Bounds on ground-state correlations in the t–J model on the chain of linked squares at n = 1/2

Spin-½ electrons move on an infinite one-dimensional lattice with sites A, B, C and D in each cell, and the operators c are projected so that no site is doubly occupied. Each cell's bonds, with the far end's cell offset in brackets, are of two types:
  α (in squares): A–B, A–C, B–D, C–D
  β (links): D–A(1)
Coordination numbers are 3 for A and D, and 2 for B and C.

  H = Σ_bonds [−t T_ij + J(S_i·S_j − (1/4) n_i n_j)],

with T_ij = Σ_σ (c†_iσ c_jσ + h.c.), n_i = n_i↑ + n_i↓ and S_i the spin at i. Here t = 1 and J = 0.3. There are n = 1/2 electrons per site, or 2 per cell, and e is the ground-state energy per site. What can be proved about ⟨n(D0) n(A1)⟩ and ⟨n(B0)⟩ and about other local means, in any ground state averaged over the translations and point symmetries of H? Sites are named by position, so B1 is site B of cell 1.

Bounds and proved ranges are rounded outwards (lower ends down, upper ends up). Percentages and ratios come from the printed numbers.

Averaging also over spin rotations changes none of the means bounded here. The state's expectation values (moments) have the given density, and obey four more kinds of constraint. Minimizing and maximizing a mean over all symmetric moments that do so is a semidefinite program, whose dual certifies the range.

Positivity: ⟨O†O⟩ ≥ 0 for every O on one bond, and for all linear combinations of the following. Operators are taken from windows: those of radius 0 to 8, counted in bonds, around the site B0 hold 1, 3, 6, 10, …, 20 and 22 sites. The largest supplies c_i. That of radius 3 supplies S_i; n_i; c†_i c_j; c_i c_j; ñ_i c_j; S_i c_j; S_i S_j. Here a pair i, j is a bond; ñ_i = n_i − 2/3. Adjoints and all spin components are included. Positivity is also imposed for all O on the sites A0 B0 C0 D0 A1. These involve 720 moments and give e ≥ −0.80428.

Energy: a ground state lies below every trial state. Uncorrelated sites, filled at random, have energy −3/128. A Fermi sea with one fixed spin direction on each site (a net spin of 0.25 per site) gives e ≤ −0.61290. Matrix-product states of bond dimension 16 and 40 give e ≤ −0.79802 and −0.79812. So the moments' energy is held below −0.79812.

Stationarity: ⟨[H, O]⟩ = 0 for every number-conserving O. A search among O of low degree gave 19 independent equations with no new moments, raising the bound to −0.80391. An example follows. We write S_ij = ½ c†_i σ c_j + h.c. (σ being the Pauli matrices).
O = Σ_σ c†_iσ c_jσ − h.c., with i = B1, j = A1, gives after merging equivalent terms
  −2⟨n(A1)⟩ + 2⟨n(B1)⟩ − ⟨T(A1,D1)⟩ + ⟨T(B1,C1)⟩ + ⟨T(D0,B1)⟩ − 0.5⟨n(A1) T(B1,C1)⟩ + 0.075⟨n(B1) T(A1,C1)⟩ + 2⟨S(A1)·S(B1,C1)⟩ − 0.3⟨S(B1)·S(A1,C1)⟩ − 0.075⟨n(A1) T(B1,D1)⟩ + 0.5⟨n(B1) T(A1,D1)⟩ + 0.3⟨S(A1)·S(B1,D1)⟩ − 2⟨S(B1)·S(A1,D1)⟩ + 0.075⟨n(D0) T(A1,B1)⟩ − 0.5⟨n(A1) T(D0,B1)⟩ − 0.3⟨S(D0)·S(A1,B1)⟩ + 2⟨S(A1)·S(D0,B1)⟩ = 0.
Without stationarity, the moments found at the lowest and highest ⟨n(D0) n(A1)⟩ make it 0.23 and −0.25.

Stability: the state is a ground state of H − μN for some chemical potential μ, so ⟨O†[H − μN, O]⟩ ≥ 0. This is imposed for linear combinations of one-site operators from the window of radius 3. Since μ is unknown, they have to conserve N. For Hermitian O it is the sum rule ⟨[O, [H, O]]⟩ ≥ 0:
  O = n(D0) gives 2⟨T(B0,D0)⟩ + ⟨T(D0,A1)⟩ ≥ 0;
  O = Sᶻ(D0) gives 0.5⟨T(B0,D0)⟩ − 0.4⟨S(B0)·S(D0)⟩ + 0.25⟨T(D0,A1)⟩ − 0.2⟨S(D0)·S(A1)⟩ ≥ 0.

The table has the proved ranges as constraints are added, and then as some are weakened again.
constraints | ⟨n(D0) n(A1)⟩ | ⟨n(B0)⟩ | seconds
single bonds and energy | 0.0000 to 0.8390 | 0.1319 to 0.8464 | <0.1
positivity and energy | 0.1624 to 0.3000 | 0.4313 to 0.5451 | 4
+ stationarity | 0.2111 to 0.2535 | 0.4717 to 0.5012 | 4
+ stability | 0.2111 to 0.2535 | 0.4717 to 0.5012 | 4
all four, with the mean-field ceiling −0.61290 | 0.0441 to 0.5245 | 0.2821 to 0.6734 | 4
no energy ceiling | 0.0000 to 0.7196 | 0.1951 to 0.8017 | 3
no energy ceiling and no stability | 0.0000 to 0.7199 | 0.1947 to 0.8022 | 3
For ⟨n(D0) n(A1)⟩, stationarity narrows the range by 69%. With no ceiling it is 17 times as wide. For ⟨n(B0)⟩, stationarity narrows the range by 74%. With no ceiling it is 21 times as wide.

With all constraints, the proved ranges are these, beside uncertified values.
mean | bonds apart | proved range | best trial state | mean field
⟨n(B0)⟩ | 0 | 0.4717 to 0.5012 | 0.4934 | 0.5000
⟨n(A0)⟩ | 0 | 0.498 to 0.529 | 0.507 | 0.500
⟨T(A0,B0)⟩ | 1 | 0.637 to 0.673 | 0.662 | 0.472
⟨T(D0,A1)⟩ | 1 | 0.318 to 0.463 | 0.365 | 0.565
⟨T(B0,A1)⟩ | 2 | 0.073 to 0.198 | 0.105 | 0.000
⟨T(B0,C0)⟩ | 2 | 0.482 to 0.561 | 0.530 | 0.000
⟨S(A0)·S(B0)⟩ | 1 | −0.098 to −0.079 | −0.093 | 0.049
⟨S(D0)·S(A1)⟩ | 1 | −0.095 to 0.025 | −0.015 | 0.043
⟨S(A0)·S(D0)⟩ | 2 | −0.168 to −0.110 | −0.150 | 0.063
⟨S(B0)·S(C0)⟩ | 2 | −0.180 to −0.139 | −0.171 | 0.063
⟨S(B0)·S(A1)⟩ | 2 | −0.034 to 0.009 | −0.006 | 0.063
⟨n(D0) n(A1)⟩ | 1 | 0.2111 to 0.2535 | 0.2276 | 0.1702
⟨n(A0) n(B0)⟩ | 1 | 0.143 to 0.162 | 0.150 | 0.194
⟨n(B0) n(C0)⟩ | 2 | 0.200 to 0.241 | 0.229 | 0.250
⟨n(A0) n(D0)⟩ | 2 | 0.236 to 0.270 | 0.247 | 0.250
⟨n(B0) n(A1)⟩ | 2 | 0.228 to 0.265 | 0.248 | 0.250

The sign of the spin correlation is antiferromagnetic for ⟨S(A0)·S(B0)⟩, ⟨S(A0)·S(D0)⟩ and ⟨S(B0)·S(C0)⟩, and left open for ⟨S(D0)·S(A1)⟩ and ⟨S(B0)·S(A1)⟩. The ranges prove, for instance, ⟨T(A0,B0)⟩ > ⟨T(D0,A1)⟩, ⟨T(B0,C0)⟩ > ⟨T(B0,A1)⟩, ⟨S(B0)·S(A1)⟩ > ⟨S(A0)·S(D0)⟩ and ⟨S(B0)·S(A1)⟩ > ⟨S(B0)·S(C0)⟩. They exclude the mean-field value of 12 of these means. The energy itself is known to 0.75% of the 0.77468 gained over the uncorrelated sites: −0.80391 ≤ e ≤ −0.79812.